A stack of two layers of electrons and holes

Fermions with the Coulomb interaction fill parallel planes, each with density 1/(πr_s²) and a neutralizing background in that plane, with no tunnelling. In Hartree units, we bound the ground-state energy per particle, ε, for d = 1.5, 5 and 10.

Layer | Height z | Charge | r_s | Flavours | Principal masses
1 | 0 | −1 | 3 | 6 | 5, 25
2 | d | 1 | 5 | 4 | 0.5

Bounds on ε are rounded outwards (lower ones down, upper ones up). Gaps and the trial's gain come from the printed numbers.

A layer with ν flavours has kinetic energy at least t = 1/(ν m r_s²), and its Fermi sea has the exchange energy −8/(3π√ν r_s), with m the masses' geometric mean and exchange reduced by the ellipse. From above, each layer is independently a sea, a polarized sea or a crystal (a polarized determinant of Gaussians on a triangular lattice). Let x be its share of the particles.

Layer | Share x | t | Exchange | Best state | Kinetic | Potential
1 | 25/34 | 0.00166 | −0.111 | crystal | 0.0316 | −0.3377
2 | 9/34 | 0.0200 | −0.0849 | polarized | 0.0800 | −0.1698
So Σxt = 0.0065 and ε ≤ −0.248.

From below (Onsager, Lieb–Narnhofer), smear each charge of layer i, and its background, over a ball of radius Rᵢ, and let zᵢⱼ be the layers' distances. By Newton's theorem that can only lower repulsion, and leaves attraction alone if Rᵢ + Rⱼ ≤ zᵢⱼ. The smeared energy is positive, once the self-energies 3x/(5R) are added. A sheet's potential is −2πn|z|, so unsmearing the backgrounds costs xᵢ⟨|zᵢⱼ + h − h′| − zᵢⱼ⟩/r_s,j² for each ordered pair of layers, h and h′ being heights in their balls. Within a layer that's 18xR/(35r_s²). For hollow shells 3/5 and 18/35 become 1/2 and 2/3.

d = 1.5 | 1 | 2
R | 0.92 | 0.58
R/r_s | 0.31 | 0.12
self-energy | 0.4795 | 0.2738
own background | 0.0387 | 0.0032
Opposite charges about touch for 1–2 (0.92 + 0.58 ≤ 1.5). No two layers' balls overlap. So ε ≥ 0.0065 − 0.7533 − 0.0419, which certifies −0.789.

d = 5 | 1 | 2
R | 2.6 | 2.4
R/r_s | 0.87 | 0.48
self-energy | 0.1697 | 0.0662
own background | 0.1092 | 0.0131
Opposite charges about touch for 1–2 (2.6 + 2.4 ≤ 5). No two layers' balls overlap. So ε ≥ 0.0065 − 0.2359 − 0.1223, which certifies −0.352.

d = 10 | 1 | 2
R | 3.2 | 5.4
R/r_s | 1.1 | 1.1
self-energy | 0.1379 | 0.0294
own background | 0.1345 | 0.0294
No two layers' balls overlap. So ε ≥ 0.0065 − 0.1673 − 0.1639, which certifies −0.325.

ε ≥ | d = 1.5 | d = 5 | d = 10
equal shells | −0.707 (R = 0.75) | −0.348 (R = 2.5) | −0.345 (R = 2.9)
unequal shells | −0.676 | −0.347 | −0.338
unequal balls | −0.789 | −0.352 | −0.325
best gap/0.255, the trial's gain over Σxt | 168% | 39% | 30%